Binary alloy on the fcc lattice, with V₁, V₂ and W

The infinite fcc lattice consists of the integer points (x, y, z) with x + y + z even, with metric R² = x² + y² + z². Each site has an occupation n = 0 or 1, and H = Σ V nᵢnⱼ + Σ W nᵢnⱼnₖ, counting each pair once, with couplings labelled by symmetry class. A solute atom has n = 1, and a host atom n = 0. W acts on every image of the triangle (0,0,0), (1,1,0), (−1,0,1) (24 per site).

class | R² | example | pairs per site
1 | 2 | (0,0,0) to (1,1,0) | 6
2 | 4 | (0,0,0) to (2,0,0) | 3

Bound the least energy per site E₀ at each concentration θ from 0 to 1, for (V₁, V₂, W) = (5, −4, 1), (−10, 4, 1), (3, 3, −1), (5, 4, −1), (5, −1, −1), (20, 2, −5) and (6, 1, 1).

With spatial averages θ = ⟨n⟩, P = ⟨nᵢnⱼ⟩ and T = ⟨nᵢnⱼnₖ⟩, the energy per site is E = 6V₁P₁ + 3V₂P₂ + 24WT. An inequality that holds in every state of a small cluster can be averaged over all the cluster's symmetry images. That makes it a linear constraint on these moments in any configuration, periodic or not. Below, a, b, c, … are the values on a cluster's sites, in order, and brackets give the classes of their pairs. Coexisting domains of two structures attain the chord between their points (θ, E). Kanamori's method proves a chord to be E₀ by writing E minus the chord as a sum of nonnegative terms.

For (5, −4, 1), E = 30P₁ − 12P₂ + 24T. A search of periodic cells suggests these structures, with moments (θ, P₁, P₂, T):
I: the pure host; (0, 0, 0, 0); E = 0
II: solute atoms only at (0,0,0), with periods (2,0,0), (0,2,0), (0,0,2) (4-site cell, L1₂ order); (1/4, 0, 1/4, 0); E = −3
III: solute atoms only where y ≡ 0 mod 2 (2-site cell, L1₀ order); (1/2, 1/6, 1/2, 0); E = −1
IV: host atoms only at (0,0,0), with periods (2,0,0), (0,2,0), (0,0,2) (4-site cell, L1₂ order); (3/4, 1/2, 3/4, 1/4); E = 12
V: the pure solute; (1, 1, 1, 1); E = 42

On the pair a (0,0,0), b (2,0,0) [in class 2], L₁ = ⟨b(1−a)⟩ = θ − P₂ ≥ 0.
Chord I–II is exact, as E + 12θ = 12L₁ + 30P₁ + 24T ≥ 0.
On the regular tetrahedron a (0,0,0), b (1,1,0), c (1,0,1), d (0,1,1) [all pairs in class 1], the integer N = a+b+c+d has ⟨N⟩ = 4θ and ⟨N²⟩ = 4θ + 12P₁, so (N−1)(N−2) ≥ 0 gives L₂ = 1 − 4θ + 6P₁ ≥ 0.
Chord II–III is exact, as E − (8θ − 5) = 12L₁ + 5L₂ + 24T ≥ 0.
On the sites of L₂, N = a+b+c+d has ⟨N⟩ = 4θ and ⟨N²⟩ = 4θ + 12P₁, so (N−2)(N−3) ≥ 0 gives L₃ = 3 − 8θ + 6P₁ ≥ 0.
On the centred triangle a (0,1,−1), b (−1,−1,0), c (0,0,0), d (1,0,1) [ac, bc, cd in class 1; abc, acd, bcd in T], L₄ = ⟨abcd + c(1−a)(1−b)(1−d)⟩ = θ − 3P₁ + 3T ≥ 0.
Chord III–IV is exact, as E − (52θ − 27) = 12L₁ + 9L₃ + 8L₄ ≥ 0.
On (0,0,0), (1,1,0) [in class 1], L₅ = ⟨(1−a)(1−b)⟩ = 1 − 2θ + P₁ ≥ 0.
On (0,0,0), (1,1,0), (−1,0,1) [ab, ac in class 1; abc in T], L₆ = ⟨a(1−b)(1−c)⟩ = θ − 2P₁ + T ≥ 0.
Chord IV–V is exact, as E − (120θ − 78) = 12L₁ + 78L₅ + 24L₆ ≥ 0.

The formation energies E − 42θ are −27/2 (II), −22 (III) and −39/2 (IV). A linear program at fixed θ also bounds E₀, starting from the range that the one-site moment leaves each term alone (Fréchet's inequalities). The table gives its bound at the θ of II, III and IV as larger clusters are admitted, and the worst gap there, relative to the 17/2 by which III beats a random arrangement with the same θ, which has E = 15/2.

θ | 1/4 | 1/2 | 3/4 | gap
each term alone (Fréchet) | −3 | −6 | 12 | 59%
plus L on ≤ 3 sites | −3 | −6 | 12 | 59%
plus L on ≤ 4 sites | −3 | −1 | 12 | 0

For (−10, 4, 1), E = −60P₁ + 12P₂ + 24T. The candidates are:
I: θ = 0, E = 0
VI: host atoms only where x + y − z ≡ 0 mod 3 (3-site cell, space group P-3m1); (2/3, 1/2, 1/3, 1/3); E = −18
V: θ = 1, E = −24

On (0,0,0), (2,0,0), (1,1,0) [ac, bc in class 1; ab in 2], (a+b−c)(a+b−c−1) ≥ 0 gives L₇ = θ − 2P₁ + P₂ ≥ 0.
On a (1,0,−1), b (0,1,−1), c (0,0,0), d (1,1,0), e (2,2,0), f (1,0,1), g (0,1,1), add these lines, whose means follow the arrows:
  6d + c → 7θ
  ab + cd + fg − (ac + bc + cf + cg) − 3(ad + bd + de + df + dg) → −16P₁
  af + bg → 2P₂
  acg + ade + adg + bcf + bde + bdf + def + deg → 8T
Over 2⁷ states the least sum is 0, so L₈ = 7θ − 16P₁ + 2P₂ + 8T ≥ 0.
Chord I–VI is exact, as E + 27θ = 6L₇ + 3L₈ ≥ 0.
On the sites of L₁, L₉ = ⟨(1−a)(1−b)⟩ = 1 − 2θ + P₂ ≥ 0.
Chord VI–V is exact, as E − (−18θ − 6) = 24L₆ + 6L₇ + 6L₉ ≥ 0.
At θ = 2/3 the linear program's bound, with Fréchet's inequalities always kept, drops from −18 to −20 without L₇. No other single L matters there.

For (3, 3, −1), E = 18P₁ + 9P₂ − 24T. The candidates are:
I: θ = 0, E = 0
VII: solute atoms only where 3x + 5y − z ≡ 0 mod 12 (6-site cell, space group C2/m); (1/6, 0, 0, 0); E = 0
VIII: solute atoms only where 3x + 5y − z ≡ 0, 4 mod 12 (6-site cell, space group C2/m); (1/3, 1/12, 0, 1/24); E = 1/2
V: θ = 1, E = 3

On the sites of L₆, ⟨ab(1−c) + ac(1−b)⟩ = 2P₁ − 2T, so L₁₀ = P₁ − T ≥ 0.
On the tetrahedron a (0,0,0), b (2,0,0), c (1,1,0), d (1,2,1) [cd in 1; ab in 2; acd, bcd in T], L₁₁ = ⟨abc(1−d) + ab(1−c) + cd(1−a)(1−b)⟩ = P₁ + P₂ − 2T ≥ 0.
Chord I–VII is exact, as E = 12L₁₀ + 6L₁₁ + 3P₂ ≥ 0.
On a (1,0,−1), b (1,−1,0), c (0,0,0), d (2,0,0), e (1,1,0), f (0,−1,1), g (1,0,1), k (0,1,1), add:
  −(a + b + c + d + e + g) → −6θ
  4(ac + dg) + ab + ad + ae + bc + bd + bf + bg + ce + cf + cg + ck + de + eg + ek + fg + gk → 24P₁
  3fk + ag + be + cd → 6P₂
  −(abf + aek + bck + bdf + bgk + cef + dek + efg) − 4(acf + ack + dfg + dgk) → −24T
Over 2⁸ states the least sum is −1, so L₁₂ = 1 − 6θ + 24P₁ + 6P₂ − 24T ≥ 0.
Chord VII–VIII is exact, as E − (3θ − 1/2) = 6L₁₁ + (1/2)L₁₂ ≥ 0.
On the sites of L₁₂, add:
  −(b + e) − 2(a + c + d + g) → −10θ
  8(ac + dg) + 2(ad + cg) + ab + ae + bc + bd + bf + bg + ce + cf + ck + de + eg + ek + fg + gk → 34P₁
  6fk + 2(ag + cd) → 10P₂
  −(abf + aek + bck + bdf + bgk + cef + dek + efg) − 7(acf + ack + dfg + dgk) → −36T
Over 2⁸ states the least sum is −2, so L₁₃ = 1 − 5θ + 17P₁ + 5P₂ − 18T ≥ 0.
Chord VIII–V is exact, as E − ((15/4)θ − 3/4) = (21/4)L₁₁ + (3/4)L₁₃ ≥ 0.
The formation energies E − 3θ are −1/2 (VII) and −1/2 (VIII). At θ = 1/3 the linear program's bound drops from 1/2 to 1/9 without L₁₁. No other single L matters there.

For (5, 4, −1), E = 30P₁ + 12P₂ − 24T. The candidates are:
I: θ = 0, E = 0
VII: θ = 1/6, E = 0
VIII: θ = 1/3, E = 3/2
IX: solute atoms only where x + y − z ≡ 0 mod 4 (2-site cell, L1₁ order); (1/2, 1/4, 0, 1/8); E = 9/2
V: θ = 1, E = 18

Chord I–VII is exact, as E = 24L₁₀ + 6P₁ + 12P₂ ≥ 0.
On a (1,0,−1), b (1,−1,0), c (0,0,0), d (2,0,0), e (1,1,0), f (1,0,1), g (0,1,1), add:
  −(a + b + c + d + e + f) → −6θ
  ab + ac + ad + ae + bc + bd + bf + ce + cf + cg + de + df + ef + eg + fg → 15P₁
  af + be + cd → 3P₂
  −(acg + aeg + bcg + bfg + deg + dfg) → −6T
Over 2⁷ states the least sum is −1, so L₁₄ = 1 − 6θ + 15P₁ + 3P₂ − 6T ≥ 0.
Chord VII–VIII is exact, as E − (9θ − 3/2) = (15/2)L₁₁ + (3/2)L₁₄ ≥ 0.
On a (1,0,−1), b (0,0,0), c (−1,1,0), d (1,1,0), e (0,2,0), f (1,0,1), add:
  −(b + c + d + e) → −4θ
  4(bc + de) + bd + ce → 10P₁
  3af + be + cd → 5P₂
  −3(abc + ade + bcf + def) → −12T
Over 2⁶ states the least sum is −1, so L₁₅ = 1 − 4θ + 10P₁ + 5P₂ − 12T ≥ 0.
On a (0,0,0), b (2,0,0), c (1,1,0), d (0,2,0), e (1,0,1), f (0,1,1), g (2,1,1), k (1,2,1), l (1,1,2), add:
  −2(c + e + f + g + k + l) → −12θ
  2(cg + ck + el + fl) + ce + cf + ef + eg + fk + gk + gl + kl → 16P₁
  ab + ad + cl + ek + fg → 5P₂
  −(acg + ack + ael + afl + bck + bel + cdg + dfl) → −8T
Over 2⁹ states the least sum is −3, so L₁₆ = 3 − 12θ + 16P₁ + 5P₂ − 8T ≥ 0.
Chord VIII–IX is exact, as E − (18θ − 9/2) = (9/7)L₁₅ + (15/14)L₁₆ + (3/14)P₂ ≥ 0.
On the tetrahedron a (0,0,0), b (2,0,0), c (1,1,0), d (1,2,1) [ac, bc, cd in 1; ab in 2; acd, bcd in T], L₁₇ = ⟨abc(1−d) + d(1−a)(1−b) + (1−a)(1−b)(1−c)(1−d)⟩ = 1 − 3θ + 3P₁ + P₂ − 2T ≥ 0.
Chord IX–V is exact, as E − (27θ − 9) = (3/4)L₉ + (3/4)L₁₅ + (15/2)L₁₇ ≥ 0.
The formation energies E − 18θ are −3 (VII), −9/2 (VIII) and −9/2 (IX).

For (5, −1, −1), E = 30P₁ − 3P₂ − 24T. The candidates are:
I: θ = 0, E = 0
II: θ = 1/4, E = −3/4
V: θ = 1, E = 3

Chord I–II is exact, as E + 3θ = 3L₁ + 24L₁₀ + 6P₁ ≥ 0.
On a (0,0,0), b (2,0,0), c (1,1,0), d (0,1,1), e (1,2,1), add:
  b − (a + c + d + e) → −3θ
  2ad + ac + bc + cd + ce + de → 7P₁
  −ab → −P₂
  ae − bd → 0, in a further class 3, with R² = 6
  −(ace + ade + bcd + bce) → −4T
Over 2⁵ states the least sum is −1, so L₁₈ = 1 − 3θ + 7P₁ − P₂ − 4T ≥ 0.
Chord II–V is exact, as E − (5θ − 2) = L₁ + 16L₁₀ + 2L₁₈ ≥ 0.
At θ = 1/4 the linear program's bound drops from −3/4 to −17/12 without L₁₀. No other single L matters there.

For (20, 2, −5), E = 120P₁ + 6P₂ − 120T. The candidates are:
I: θ = 0, E = 0
VII: θ = 1/6, E = 0
V: θ = 1, E = 6

Chord I–VII is exact, as E = 120L₁₀ + 6P₂ ≥ 0.
On the sites of L₁₂, add:
  −2(a + b + c + d + e + g) → −12θ
  6(ac + dg) + 5(cf + ck + fg + gk) + 4(bf + ek) + 2(ab + ad + ae + bc + bd + bg + ce + cg + de + eg) → 60P₁
  2(ag + be + cd) → 6P₂
  −3(abf + aek + bdf + dek) − 5(bck + bgk + cef + efg) − 6(acf + ack + dfg + dgk) → −56T
Over 2⁸ states the least sum is −2, so L₁₉ = 1 − 6θ + 30P₁ + 3P₂ − 28T ≥ 0.
Chord VII–V is exact, as E − ((36/5)θ − 6/5) = (408/5)L₁₀ + (12/5)L₁₁ + (6/5)L₁₉ ≥ 0.
At θ = 1/6 the linear program's bound drops from 0 to −17/8 without L₁₀. No other single L matters there.

For (6, 1, 1), E = 36P₁ + 3P₂ + 24T. The candidates are:
I: θ = 0, E = 0
VII: θ = 1/6, E = 0
X: solute atoms only where 2x + z ≡ 0 mod 4 (4-site cell, D0₂₂ order); (1/4, 0, 1/6, 0); E = 1/2
XI: solute atoms only where x − z ≡ 0 mod 3 (3-site cell, space group Immm); (1/3, 1/18, 1/9, 0); E = 7/3
III: θ = 1/2, E = 15/2
XII: host atoms only at (0,0,0), (0,1,1), (0,1,3), with periods (2,2,0), (2,0,2), (0,2,2) (8-site cell, space group I4/mmm); (5/8, 1/3, 1/2, 1/8); E = 33/2
IV: θ = 3/4, E = 105/4
XIII: host atoms only at (0,0,0), with periods (2,2,0), (2,0,2), (0,2,2) (8-site cell, space group Fm-3m); (7/8, 3/4, 3/4, 5/8); E = 177/4
V: θ = 1, E = 63

Chord I–VII is exact, as E = 36P₁ + 3P₂ + 24T ≥ 0.
Chord VII–X is exact, as E − (6θ − 1) = L₁₄ + 21P₁ + 30T ≥ 0.
On the regular octahedron a (1,0,−1), b (1,−1,0), c (0,0,0), d (2,0,0), e (1,1,0), f (1,0,1) [ab, ac, ad, ae, bc, bd, bf, ce, cf, de, df, ef in 1; af, be, cd in 2], N = a+b+c+d+e+f has ⟨N⟩ = 6θ and ⟨N²⟩ = 6θ + 24P₁ + 6P₂, so (N−1)(N−2) ≥ 0 gives L₂₀ = 1 − 6θ + 12P₁ + 3P₂ ≥ 0.
Chord X–XI is exact, as E − (22θ − 5) = 4L₂ + L₂₀ + 24T ≥ 0.
On a cluster of 13 sites, optimized weights (not listed), checked on all 2¹³ states, give L₂₁ = 6 − 23θ + 24P₁ + 3P₂ + 10T ≥ 0.
Chord XI–III is exact, as E − (31θ − 8) = 2L₂ + L₂₁ + 14T ≥ 0.
On the sites of L₁₂, add:
  −4(a + d + f + k) − 6(b + e) − 8(c + g) → −44θ
  3cg + 2(bc + bg + ce + eg) + ab + ac + ad + ae + bd + bf + cf + ck + de + dg + ek + fg + gk → 24P₁
  ag + be + cd + fk → 4P₂
  abf + acf + ack + aek + bck + bdf + bgk + cef + dek + dfg + dgk + efg → 12T
Over 2⁸ states the least sum is −16, so L₂₂ = 4 − 11θ + 6P₁ + P₂ + 3T ≥ 0.
Chord III–XII is exact, as E − (72θ − 57/2) = (11/2)L₃ + 5L₄ + 3L₂₂ ≥ 0.
On the sites of L₁₂, add:
  −6(a + d + f + k) − 10(b + c + e + g) → −64θ
  3(bc + bg + ce + eg) + 2(ad + cg) + ab + ae + bd + cf + ck + de + fg + gk → 24P₁
  2(ag + be + cd + fk) → 8P₂
  2(bk + ef) − (af + ak + df + dk) → 0, in class 3
  2(abf + acf + ack + aek + bdf + dek + dfg + dgk) → 16T
Over 2⁸ states the least sum is −26, so L₂₃ = 13 − 32θ + 12P₁ + 4P₂ + 8T ≥ 0.
Chord XII–IV is exact, as E − (78θ − 129/4) = (15/2)L₃ + 6L₄ + (3/4)L₂₃ ≥ 0.
On the sites of L₁₂, add:
  −6(f + k) − 8(a + b + c + d + e + g) → −60θ
  2(ad + cg) + ab + ae + bc + bd + bg + ce + de + eg → 12P₁
  2(ag + be + cd + fk) → 8P₂
  abf + acf + ack + aek + bck + bdf + bgk + cef + dek + dfg + dgk + efg → 12T
Over 2⁸ states the least sum is −30, so L₂₄ = 15 − 30θ + 6P₁ + 4P₂ + 6T ≥ 0.
Chord IV–XIII is exact, as E − (144θ − 327/4) = (141/2)L₅ + (39/2)L₆ + (3/4)L₂₄ ≥ 0.
Chord XIII–V is exact, as E − (150θ − 87) = 84L₅ + 24L₆ + 3L₉ ≥ 0.
The formation energies E − 63θ are −21/2 (VII), −61/4 (X), −56/3 (XI), −24 (III), −183/8 (XII), −21 (IV) and −87/8 (XIII).

The searches whose results were kept took 3 s.